Josephson array at offset charge 1/2 on the hexagonal close-packed lattice: moment bootstrap

On the infinite hexagonal close-packed lattice, each site has a phase θ and an integer charge n = −i∂/∂θ. A site has 6 in-plane bonds and 6 interlayer bonds. With ν = n − 1/2 and θ_ij = θ_i − θ_j,
H = ½ Σ ν_i² − 0.02 Σ_in-plane cos θ_ij − 0.02 Σ_interlayer cos θ_ij.
Bound the ground-state energy per site, e.

Bounds and proved ranges are rounded outwards (lower ends down, upper ends up). Gaps come from the rounded bounds.

A first lower bound is an uncertainty relation. Let C + iS = 0.02 Σ_in-plane exp i(θ − θ_j) + 0.02 Σ_interlayer exp i(θ − θ_j) around a site, so that C² + S² ≤ 0.0576. For A = ν − i(0.9)S, A†A ≥ 0 reads ν² ≥ 0.9C − 0.81S². A site's energy is at least ½ν² − ½C ≥ 0.405C² − 0.05C − 0.023328, so e ≥ −0.025. Using instead ν² ≥ 1/4 and C ≤ 0.24 gives 0.005.

Trial states give the upper bounds 0.0913 from a mean-field product with ⟨n⟩ = 0.50 and |⟨exp iθ⟩| = 0.56; 0.0910 from a product of clusters of 4 sites.

The bootstrap works with the moments of a large periodic lattice's ground state, which stays a ground state when averaged over the space group, complex conjugation, the global phase and (θ, ν) → (−θ, −ν). Let 1 be a neighbour of site 0 across an in-plane bond and 2 be a neighbour across an interlayer bond, with a prime for another such neighbour, and average over the choices. Products are Weyl-ordered. Then
e = ½⟨ν²⟩ − 0.06⟨cos(θ₀ − θ₁)⟩ − 0.06⟨cos(θ₀ − θ₂)⟩.
Minimizing this under constraints that the ground state obeys gives a lower bound. For any operators O, the matrix ⟨O†O′⟩ is positive (positivity), and ⟨[H, O]⟩ = 0 (stationarity). As no O can lower the energy, the matrix G(O, O′) = ½⟨O†[H, O′] + O′†[H, O]⟩ is positive too (stability). For example,
⟨[H, ν₀ exp i(θ₀ − θ₁)]⟩ = −0.01 − 0.05⟨cos(θ₁ − θ₁′)⟩ − 0.06⟨cos(θ₁ − θ₂)⟩ − ⟨ν₀ν₁ cos(θ₀ − θ₁)⟩ + ⟨ν₀² cos(θ₀ − θ₁)⟩ + 0.01⟨cos(2θ₀ − 2θ₁)⟩ + 0.05⟨cos(2θ₀ − θ₁ − θ₁′)⟩ + 0.06⟨cos(2θ₀ − θ₁ − θ₂)⟩ = 0
⟨[H, ν₀ exp i(θ₀ − θ₂)]⟩ = −0.01 − 0.06⟨cos(θ₁ − θ₂)⟩ − 0.05⟨cos(θ₂ − θ₂′)⟩ − ⟨ν₀ν₂ cos(θ₀ − θ₂)⟩ + ⟨ν₀² cos(θ₀ − θ₂)⟩ + 0.01⟨cos(2θ₀ − 2θ₂)⟩ + 0.06⟨cos(2θ₀ − θ₁ − θ₂)⟩ + 0.05⟨cos(2θ₀ − θ₂ − θ₂′)⟩ = 0
G(ν, ν) = 0.06⟨cos(θ₀ − θ₁)⟩ + 0.06⟨cos(θ₀ − θ₂)⟩
G(exp(iθ), exp(iθ)) = 1/2
G(ν exp(iθ), ν exp(iθ)) = 1/8 + (3/2)⟨ν²⟩ + 0.06⟨cos(θ₀ − θ₁)⟩ + 0.06⟨cos(θ₀ − θ₂)⟩
G(exp(iθ), ν exp(iθ)) = 1/4 + ⟨ν²⟩

The first rung is positivity for the operators 1, ν₀, and ν_j and exp ±iθ_0j for the 12 neighbours j of site 0. Later rungs add stationarity and stability, which grow with the moments in use, and these groups of operators (not counting any that the first rung has):
phases (13 operators): exp iθ within one step
doubles (24 operators): exp 2iθ_ij on bonds at site 0
kicks (74 operators): exp iθ_i times 1, ν_i, ν_j or exp iθ_ij on the same bonds
currents (48 operators): ν_i exp ±iθ_ij there
integers: ⟨O†N(N − 1)O′⟩ is positive for phase factors O, as N = n₀ or n₀ + n_j is a whole number
Each dual certificate is checked in interval arithmetic. Its residual is controlled by a priori bounds from ⟨ν²⟩ ≤ 0.50, which holds because e is at most the energy of n = 0.

Each row keeps the earlier constraints. Where there was a choice, the first column shows the gap that each candidate would leave, and the best was taken. Gaps to 0.0910 are relative to the best trial state's gain over the state n = 0, which is 1/8 − 0.0910 = 0.0340.
gap if added | added | moments | largest matrix | e ≥ | gap | seconds (other candidates excluded)
– | first rung | 29 | 38 | −0.0098 | 296% | 0.03
phases 296%, doubles 292%, kicks 273%, currents 273%, integers 99%, stationarity 296%, stability 296% | integers | 386 | 38 | 0.0573 | 99% | 0.09
phases 99%, doubles 83%, kicks 30%, currents 41%, stationarity 99%, stability 99% | kicks | 432 | 74 | 0.0808 | 30% | 0.2
phases 30%, doubles 30%, currents 23%, stationarity 29%, stability 30% | currents | 442 | 86 | 0.0831 | 23% | 0.3
phases 23%, doubles 23%, stationarity 23%, stability 23% | doubles | 454 | 110 | 0.0832 | 23% | 0.4
phases 23%, stationarity 23%, stability 23% | stability | 1436 | 110 | 0.0832 | 23% | 8
phases 23%, stationarity 20% | stationarity | 1436 | 110 | 0.0841 | 20% | 13
– | phases | 1436 | 110 | 0.0841 | 20% | 12
The last rung has 106 stationarity equations. Its gap is 272% without integers, 24% without currents, 23% without stability, 23% without stationarity, 22% without kicks, 21% without doubles and still 20% without phases.

Some optimal moments of the first and last rungs follow. They are uncertified, and quantities at an optimum use their unrounded values. Extremizing a moment on the last rung, with the energy held below the best trial state's, proves a range for it. A dash marks a first-rung moment that isn't in e, or a range that wasn't calculated.
moment | first rung | last rung | proved range
⟨ν²⟩ | 0.023 | 0.256 | 0.251 to 0.278
⟨cos(θ₀ − θ₁)⟩ | 0.18 | 0.37 | 0.24 to 0.41
⟨cos(θ₀ − θ₂)⟩ | 0.18 | 0.37 | 0.22 to 0.41
⟨ν₀ν₁⟩ | – | −0.020 | –
⟨cos(2θ₀ − 2θ₁)⟩ | – | −0.002 | –
At the last optimum, G(exp(iθ), ν exp(iθ))² ≤ G(exp(iθ), exp(iθ)) G(ν exp(iθ), ν exp(iθ)) reads 0.506² ≤ 0.500 × 0.553. In all, 0.0841 ≤ e ≤ 0.0910.

With integers, kicks, currents, doubles and stability added, at other Josephson couplings:
factor | e ≥ | trial state's e | ⟨ν²⟩
1/4 | 0.1152 | 0.1173 | 0.2499 to 0.2566
1/2 | 0.1050 | 0.1090 | 0.249 to 0.266
2 | 0.033 | 0.049 | 0.250 to 0.340
4 | −0.085 | −0.056 | 0.26 to 0.46